The vertical singlet–triplet gap of PCl, by partitioning

PCl has a bond of 2.03 Å, with z pointing from P to Cl. Ĥ is the Coulomb Hamiltonian of 12 electrons (20 more are frozen) in 8 orbitals: 7σ² 8σ² 3π⁴ 9σ² 4π² of Hartree–Fock (ROHF) in cc-pVTZ, and the virtual combination closest to the STO-3G space. Its rounded integrals define a finite-basis problem, not the continuum one. Energies are in mEh, with totals counted from E(ROHF) = −800.263 Eh. The spin-averaged Fock levels are 7σ −1123 (87% on Cl), 8σ −746 (68% on P), 3π −499 (95% on Cl), 9σ −497, 4π −160 (95% on P) and 10σ 255 (69% on P). Percentages are uncertified weights of orbitals on atoms and, below, of vectors in excitations i → a of the ROHF determinant (only the largest are listed). The active orbitals are then relaxed to minimize the mean energy of the two states below (CASSCF), and keep their names.

Bound G = E(triplet) − E(singlet) between the lowest states of each spin in these orbitals (labels in C₂v), from growing sets of perturbatively selected configurations. Bounds are rounded outwards. Widths are taken from the printed bounds; other table entries, intermediate steps and diagnostics use unrounded values.

As an exception, the bounds on G come from the printed bounds on the two energies. The Ritz bound U is rounded up.

Each set starts from the heaviest configuration in its spin's lowest state, as found by an untimed diagonalization. The kept configurations give a Ritz bound U, with residual r. Replacing Ĥ's block among the others by anything smaller gives a lower bound, as a small Schur complement. Two choices are a flat floor q, and a scaled diagonal U + κ(D − U), with D each configuration's mean energy. The best q and κ are found from that whole block, and proved by Cholesky factorizations. For small r, the scaled bound is usually about U − e₂/κ, where e₂ = Σr²/(D − U) is the second-order correction.

The singlet (104 ¹A₁ states) starts from another filling of 4π². Left outside is a state that is 94% other fillings of 4π², too low for a useful κ. With a residual norm of 184.26 and q = 30, the flat bound is 48.01 − √(18.01² + 184.26²) ≈ −137.2.
kept | ms | U | ‖r‖ | q | flat bound | e₂ | κ | scaled bound | state that limits κ
1 | 2 | 66.1 | 184 | 30 | −137.2 | – | – | – | 94% other fillings of 4π²
4 | 2 | 40.0 | 148 | 241 | −51.0 | 20.7 | 0.50 | 1.0 | 64% 3π → 4π
8 | 2 | 31.8 | 122 | 280 | −30.7 | 12.3 | 0.56 | 8.0 | 37% 3π² → 4π²
16 | 2 | 23.8 | 84.6 | 484 | 7.6 | 5.02 | 0.58 | 14.7 | 43% 3π² 9σ → 4π² 10σ
27 | 2 | 20.6 | 46.9 | 485 | 14.7 | 1.69 | 0.68 | 17.8 | 41% 3π² 9σ → 4π² 10σ
47 | 2 | 19.09 | 14.3 | 486 | 18.59 | 0.121 | 0.70 | 18.90 | 49% 9σ² → 4π²
With 27 kept, the scaled bound is 1.1 under the uncertified 18.950, and the flat one 4.2. Plain U − e₂ is no bound: with 4 kept it gives 19.3, above that 18.950.

The triplet (96 ³A₂ states) starts from ROHF's occupations. Its largest second-order terms are 7.85 (9σ² → 10σ²), 6.36 (3π 9σ → 4π 10σ) and 3.14 (8σ² → 10σ²). With a residual norm of 158.54 and q = 215, the flat bound is 108.54 − √(106.46² + 158.54²) ≈ −82.5.
kept | ms | U | ‖r‖ | q | flat bound | e₂ | κ | scaled bound | state that limits κ
1 | 2 | 2.1 | 159 | 215 | −82.5 | 24.5 | 0.57 | −38.0 | 58% 3π → 4π
5 | 2 | −8.0 | 117 | 220 | −58.2 | 12.5 | 0.58 | −29.0 | 55% 3π → 4π
8 | 1 | −10.2 | 109 | 259 | −49.6 | 10.3 | 0.59 | −27.6 | 44% 3π² → 4π²
14 | 2 | −14.8 | 86.8 | 403 | −32.6 | 5.76 | 0.60 | −24.4 | 43% 3π² → 4π²
25 | 2 | −18.3 | 49.7 | 657 | −22.2 | 2.07 | 0.67 | −21.5 | 39% 8σ 3π² → 4π² 10σ
45 | 2 | −20.00 | 26.1 | 661 | −21.22 | 0.448 | 0.67 | −20.78 | 40% 8σ 3π² → 4π² 10σ
With 25 kept, the scaled bound is 1.1 under the uncertified −20.408, and the flat one 1.8. Ignoring the signs outside the kept 25, as Gershgorin's discs do, would cut κ from 0.67 to 0.22.

Factorizations show that no other symmetry of either spin in this space falls below its bound. Row by row, with the better lower bound, G lies in [−104.1, 139.3], [−69.0, −9.0], [−59.4, −18.2], [−48.2, −29.5], [−42.1, −36.1] and [−39.87, −38.90]. The last is [−1.085, −1.058] eV, with a width of 2.5% of the uncertified |G| = 39.36 mEh. In this space the triplet is lower, as row 2 is the first to show.

Varying P–Cl, with new orbitals and about 45% kept:
P–Cl | singlet | energy | triplet | energy | G
1.80 Å | ¹A₁, 98% other fillings of 4π² | [48.41, 48.55] | ³A₂, 98% ROHF's occupations | [12.00, 12.24] | [−36.55, −36.17]
2.03 Å | ¹A₁, 96% other fillings of 4π² | [18.90, 19.09] | ³A₂, 97% ROHF's occupations | [−20.78, −20.00] | [−39.87, −38.90]
2.40 Å | ¹A₁, 94% other fillings of 4π² | [42.204, 42.294] | ³A₂, 95% ROHF's occupations | [−1.30, −0.79] | [−43.594, −42.994]
2.70 Å | ¹A₁, 90% other fillings of 4π² | [73.65, 73.85] | ³A₂, 89% ROHF's occupations | [27.07, 27.19] | [−46.78, −46.46]
3.20 Å | ¹A₁, 74% other fillings of 4π² | [113.360, 113.415] | ³A₂, 62% ROHF's occupations | [57.819, 57.886] | [−55.596, −55.474]

So G falls at each step from 1.80 Å to 3.20 Å.